The order of levels in a quadratic-plus-quartic potential in two dimensions

(a) A particle in two dimensions has H = −∇² + V with V = r⁴/4 − r²/2 (ħ²/2m = 1). Let E(n, ℓ) be the level with n radial nodes and angular momentum ℓ ≥ 0. Place E(1, 0) among the nodeless levels E(0, ℓ).
(b) As in (a), with V = 2r⁴ − r²/2.
(c) As in (a), with V = 4r⁴ − r²/2.

Bounds are rounded outwards (lower ones down, upper ones up). Percentages come from the rounded numbers as printed.

(a) Sector ℓ = 0. Here ∇²ψ = ψ″ + ψ′/r, with weight r. The harmonic potential V₀ = r² has levels eₙ = 4n + 2. Since
  V − V₀ + 9/4 = r⁴/4 − 3r²/2 + 9/4 = (1/4)(r² − 3)² ≥ 0
min–max gives E(1, 0) ≥ 6 − 9/4 = 15/4.

Take φ = e^(−3r²/5) and the orthogonal χ = (r² − 5/6)φ. Matrix elements are taken as (g, Hh) = ∫(g′h′ + Vgh). Averaging over the normalized φ², ⟨rⁿ⁺²⟩/⟨rⁿ⟩ = 5(n + 2)/12, so ⟨r²⟩ = 5/6, ⟨r⁴⟩ = 25/18, ⟨r⁶⟩ = 125/36 and ⟨r⁸⟩ = 625/54. Then
  (φ, Hφ) = ⟨r⁴/4 + 47r²/50⟩ = 25/72 + 47/60 = 407/360
  (φ, Hχ) = ⟨r⁶/4 + 439r⁴/600 − 191r²/60⟩ = 125/144 + 439/432 − 191/72 = −83/108
  (χ, Hχ) = ⟨r⁸/4 + 157r⁶/300 − 4459r⁴/720 + 623r²/72⟩ = 625/216 + 785/432 − 22295/2592 + 3115/432 = 8605/2592
  ‖χ‖² = ⟨r⁴ − 5r²/3 + 25/36⟩ = 25/18 − 25/18 + 25/36 = 25/36
The Ritz values solve (E − 407/360)(E − 1721/360) = 6889/8100, so E(0, 0) ≤ 133/45 − √((73/40)² + 6889/8100) < 0.92 and E(1, 0) ≤ 133/45 + √((73/40)² + 6889/8100) < 5.01.

Sector ℓ = 1, where ψ = rf(r) times a harmonic and the weight is r³. The state f = e^(−ar²/2) has ⟨rⁿ⁺²⟩/⟨rⁿ⟩ = (n + 4)/(2a), and kinetic energy 2a. So ⟨H⟩ = 2a + 3/(2a²) − 1/a, which has a minimum near a = 1.00, and a = 1 gives E(0, 1) ≤ 2 + 3/2 − 1 = 5/2 = 2.5.

Sector ℓ = 3, where ψ = r³f(r) times a harmonic and the weight is r⁷. Here H ≥ inf U with U = V + div W − W² and div W = W′ + 7W/r. For W = r,
  div W = 8 and W² = r²
  U = r⁴/4 − 3r²/2 + 8
  U − 23/4 = r⁴/4 − 3r²/2 + 9/4 = (1/4)(r² − 3)² ≥ 0
so E(0, 3) ≥ 23/4 = 5.75.

So E(0, 1) < E(1, 0) < E(0, 3), with 3.75 ≤ E(1, 0) ≤ 5.01, a width of 32% of its numerical height above E(0, 0). These bounds don't place E(0, 2). Numerically (uncertified), E(1, 0) ≈ 4.849, E(0, 0) ≈ 0.902, E(0, 1) ≈ 2.434, E(0, 2) ≈ 4.338 and E(0, 3) ≈ 6.519.

(b) Sector ℓ = 0. Here ∇²ψ = ψ″ + ψ′/r, with weight r. The harmonic potential V₀ = 4r² has levels eₙ = 2(4n + 2). Since
  V − V₀ + 81/32 = 2r⁴ − 9r²/2 + 81/32 = 2(r² − 9/8)² ≥ 0
min–max gives E(1, 0) ≥ 12 − 81/32 = 303/32.

Take φ = e^(−5r²/4) and the orthogonal χ = (r² − 2/5)φ. Averaging over the normalized φ², ⟨rⁿ⁺²⟩/⟨rⁿ⟩ = (n + 2)/5, so ⟨r²⟩ = 2/5, ⟨r⁴⟩ = 8/25, ⟨r⁶⟩ = 48/125 and ⟨r⁸⟩ = 384/625. Then
  (φ, Hφ) = ⟨2r⁴ + 23r²/4⟩ = 16/25 + 23/10 = 147/50
  (φ, Hχ) = ⟨2r⁶ + 99r⁴/20 − 73r²/10⟩ = 96/125 + 198/125 − 73/25 = −71/125
  (χ, Hχ) = ⟨2r⁸ + 83r⁶/20 − 357r⁴/25 + 223r²/25⟩ = 768/625 + 996/625 − 2856/625 + 446/125 = 1138/625
  ‖χ‖² = ⟨r⁴ − 4r²/5 + 4/25⟩ = 8/25 − 8/25 + 4/25 = 4/25
The Ritz values solve (E − 147/50)(E − 569/50) = 5041/2500, so E(0, 0) ≤ 179/25 − √((211/50)² + 5041/2500) < 2.71 and E(1, 0) ≤ 179/25 + √((211/50)² + 5041/2500) < 11.62.

Sector ℓ = 1, where ψ = rf(r) times a harmonic and the weight is r³. The state f = e^(−ar²/2) has ⟨rⁿ⁺²⟩/⟨rⁿ⟩ = (n + 4)/(2a), and kinetic energy 2a. So ⟨H⟩ = 2a + 12/a² − 1/a, which has a minimum near a = 2.22, and a = 2 gives E(0, 1) ≤ 4 + 3 − 1/2 = 13/2 = 6.5.

Sector ℓ = 3, where ψ = r³f(r) times a harmonic and the weight is r⁷. Here H ≥ inf U with U = V + div W − W² and div W = W′ + 7W/r. For W = 5r/2,
  div W = 20 and W² = 25r²/4
  U = 2r⁴ − 27r²/4 + 20
  U − 57/4 = 2r⁴ − 27r²/4 + 23/4 = 2(r² − 27/16)² + 7/128 ≥ 0
so E(0, 3) ≥ 57/4 = 14.25.

So E(0, 1) < E(1, 0) < E(0, 3), with 9.46 ≤ E(1, 0) ≤ 11.62, a width of 25% of its numerical height above E(0, 0). These bounds don't place E(0, 2). Numerically (uncertified), E(1, 0) ≈ 11.447, E(0, 0) ≈ 2.689, E(0, 1) ≈ 6.341, E(0, 2) ≈ 10.634 and E(0, 3) ≈ 15.425.

(c) Sector ℓ = 0. Here ∇²ψ = ψ″ + ψ′/r, with weight r. The harmonic potential V₀ = 9r² has levels eₙ = 3(4n + 2). Since
  V − V₀ + 17/3 = 4r⁴ − 19r²/2 + 17/3 = 4(r² − 19/16)² + 5/192 ≥ 0
min–max gives E(1, 0) ≥ 18 − 17/3 = 37/3.

Take φ = e^(−3r²/2) and the orthogonal χ = (r² − 1/3)φ. Averaging over the normalized φ², ⟨rⁿ⁺²⟩/⟨rⁿ⟩ = (n + 2)/6, so ⟨r²⟩ = 1/3, ⟨r⁴⟩ = 2/9, ⟨r⁶⟩ = 2/9 and ⟨r⁸⟩ = 8/27. Then
  (φ, Hφ) = ⟨4r⁴ + 17r²/2⟩ = 8/9 + 17/6 = 67/18
  (φ, Hχ) = ⟨4r⁶ + 43r⁴/6 − 53r²/6⟩ = 8/9 + 43/27 − 53/18 = −25/54
  (χ, Hχ) = ⟨4r⁸ + 35r⁶/6 − 155r⁴/9 + 161r²/18⟩ = 32/27 + 35/27 − 310/81 + 161/54 = 265/162
  ‖χ‖² = ⟨r⁴ − 2r²/3 + 1/9⟩ = 2/9 − 2/9 + 1/9 = 1/9
The Ritz values solve (E − 67/18)(E − 265/18) = 625/324, so E(0, 0) ≤ 83/9 − √((11/2)² + 625/324) = 83/9 − √10426/18 < 3.55 and E(1, 0) ≤ 83/9 + √((11/2)² + 625/324) = 83/9 + √10426/18 < 14.90.

Sector ℓ = 1, where ψ = rf(r) times a harmonic and the weight is r³. The state f = e^(−ar²/2) has ⟨rⁿ⁺²⟩/⟨rⁿ⟩ = (n + 4)/(2a), and kinetic energy 2a. So ⟨H⟩ = 2a + 24/a² − 1/a, which has a minimum near a = 2.83, and a = 3 gives E(0, 1) ≤ 6 + 8/3 − 1/3 = 25/3 < 8.34.

Sector ℓ = 3, where ψ = r³f(r) times a harmonic and the weight is r⁷. Here H ≥ inf U with U = V + div W − W² and div W = W′ + 7W/r. For W = 3r,
  div W = 24 and W² = 9r²
  U = 4r⁴ − 19r²/2 + 24
  U − 55/3 = 4r⁴ − 19r²/2 + 17/3 = 4(r² − 19/16)² + 5/192 ≥ 0
so E(0, 3) ≥ 55/3 > 18.33.

So E(0, 1) < E(1, 0) < E(0, 3), with 12.33 ≤ E(1, 0) ≤ 14.90, a width of 23% of its numerical height above E(0, 0). These bounds don't place E(0, 2). Numerically (uncertified), E(1, 0) ≈ 14.685, E(0, 0) ≈ 3.514, E(0, 1) ≈ 8.204, E(0, 2) ≈ 13.687 and E(0, 3) ≈ 19.789.